Weighted Anderson clusters for a spin-½ Heisenberg strip with two sites, one pentagon and one hexagon per cell

Each cell n ∈ ℤ has spins aₙ and bₙ of length ½ (ħ = 1), and

H = Σₙ [aₙ·aₙ₊₁ + aₙ·bₙ₊₁ + bₙ·aₙ₊₂].

Bound the ground-state energy per cell, e, by sharing each coupling among its copies in a finite cluster, equally and then optimally.

Gaps come from the printed, rounded bounds.

If the translates of K add up to H, then e is at least K's lowest level. All bounds are verified and rounded outwards. On the consecutive sites a₁, b₁, a₂, b₂, a₃ (written a₁…a₃), equal shares give

K = (1/2) (a₁·a₂ + a₂·a₃) + a₁·b₂ + b₁·a₃.

The sectors of K begin at −1.611 for total spin ½ (5 multiplets), −0.5 for 3/2 (4) and 0.75 for 5/2 (1). The lowest is a root of 16λ³ + 28λ² − 2λ − 9. So e ≥ −1.611.

On b₁…b₄, equal shares give

K = (1/2) (a₂·a₃ + a₃·a₄ + a₂·b₃ + a₃·b₄ + b₁·a₃ + b₂·a₄).

The sectors of K begin at −1.3522 for total spin ½ (14 multiplets), −1.009 for 3/2 (14), −0.541 for 5/2 (6) and 0.75 for 7/2 (1). So e ≥ −1.353.

The lowest multiplet has ⟨a₂·b₃⟩ = −0.69 and ⟨a₃·b₄⟩ = −0.45; ⟨b₁·a₃⟩ = −0.45 and ⟨b₂·a₄⟩ = −0.69. To first order, moving part of a positive coupling to a copy with a higher mean raises the level. Optimizing and rounding gives

K = 0.5 a₂·a₃ + 0.5 a₃·a₄ + a₃·b₄ + b₁·a₃.

The sectors of K begin at −(3 + √41)/8 ≈ −1.1754 for total spin ½, −(3 + √41)/8 ≈ −1.1754 for 3/2, −(3 + √41)/8 ≈ −1.1754 for 5/2 and 0.75 for 7/2. So e ≥ −1.176. These shares leave b₂ and b₃ out altogether. This cluster's −1.175 in the table below uses the shares before rounding.

Matrix-product states of bond dimension χ give e ≤ −0.749 (χ = 2), −0.891 (χ = 4), −0.968 (χ = 8), −0.981 (χ = 16), −0.990 (χ = 32) and −0.992 (χ = 48). For 12 of the 20 clusters tried, picked by their results, the table has the lower bound with equal shares, that level's total spin, and the bound with optimized shares. A gap is the distance to −0.992 as a fraction of |e| ≈ 0.992.

cluster | spins | states | equal shares | total spin | gap | optimized | gap | time
a₁…a₃ | 5 | 32 | −1.611 | ½ | 62% | −1.611 | 62% | 0.01 s
a₁…b₃ | 6 | 64 | −1.593 | 0 | 61% | −1.573 | 59% | 0.03 s
b₁…b₄ | 7 | 128 | −1.353 | ½ | 36% | −1.175 | 18% | 0.04 s
a₁…b₄ | 8 | 256 | −1.218 | 1 | 23% | −1.130 | 14% | 0.06 s
a₁…a₅ | 9 | 512 | −1.212 | ½ | 22% | −1.122 | 13% | 0.05 s
a₁…b₅ | 10 | 1024 | −1.164 | 1 | 17% | −1.104 | 11% | 0.2 s
b₁…b₆ | 11 | 2048 | −1.158 | ½ | 17% | −1.093 | 10% | 0.3 s
a₁…b₆ | 12 | 4096 | −1.173 | 0 | 18% | −1.093 | 10% | 0.7 s
a₁…a₇ | 13 | 8192 | −1.137 | ½ | 15% | −1.068 | 7.7% | 0.7 s
b₁…b₇ | 13 | 8192 | −1.132 | ½ | 14% | −1.068 | 7.7% | 0.6 s
a₁…b₇ | 14 | 16384 | −1.108 | 0 | 12% | −1.053 | 6.1% | 3 s
b₁…a₈ | 14 | 16384 | −1.108 | 0 | 12% | −1.053 | 6.1% | 3 s

So −1.053 ≤ e ≤ −0.992. The lower bound comes from the row a₁…b₇, by a separate certificate that is not printed. Optimized, a₁…b₅ already beats the −1.108 of 14 spins with equal shares. On b₁…b₆ optimizing gains 0.065. With the rest kept equal, reweighting aₙ·aₙ₊₁ alone recovers 8% of the unrounded gain; aₙ·bₙ₊₁ alone, 61%; bₙ·aₙ₊₂ alone, 61% (separate gains need not add up).

On b₁…a₈, the rounded shares below, listed from left to right, prove e ≥ −1.054. This cluster's −1.053 in the table above uses the shares before rounding. At the optimum, some state of the lowest level gives all copies of a term one mean. The means are uncertified.

term | copies' means at equal shares | new shares | common mean at the optimum | trial state
aₙ·aₙ₊₁ | −0.15, −0.21, −0.23, −0.05, −0.18, −0.51 | 0.12, 0.19, 0.23, 0.3, 0.12, 0.04 | −0.192 | −0.185
aₙ·bₙ₊₁ | −0.69, −0.46, −0.41, −0.60, −0.62 | 0.11, 0.32, 0.08, 0.3, 0.19 | −0.431 | −0.349
bₙ·aₙ₊₂ | −0.45, −0.44, −0.16, −0.28, −0.40, −0.27 | 0.18, 0.05, 0.31, 0.33, 0.02, 0.11 | −0.430 | −0.458

Periodic rings have the uncertified energies per cell −1.0804 for 6 cells (below [−1.053, −0.992]), −0.9156 for 7 (above) and −1.0075 for 8 (inside).

With coupling J on bₙ·aₙ₊₂, the cluster b₁…b₄ has these rounded best shares. The upper bounds use χ ≤ 16.

J | equal-share bound | shares of aₙ·aₙ₊₁ | aₙ·bₙ₊₁ | bₙ·aₙ₊₂ | e ≥ | e ≤
0.25 | −1.004 | 0.55, 0.45 | 0.1, 0.9 | 0.25, 0 | −0.919 | −0.860
0.5 | −1.101 | 0.5, 0.5 | 0, 1 | 0.5, 0 | −0.988 | −0.879
1.5 | −1.660 | 0.5, 0.5 | 0, 1 | 1.5, 0 | −1.435 | −1.269
2 | −1.997 | 0.5, 0.5 | 0, 1 | 1.75, 0.25 | −1.733 | −1.605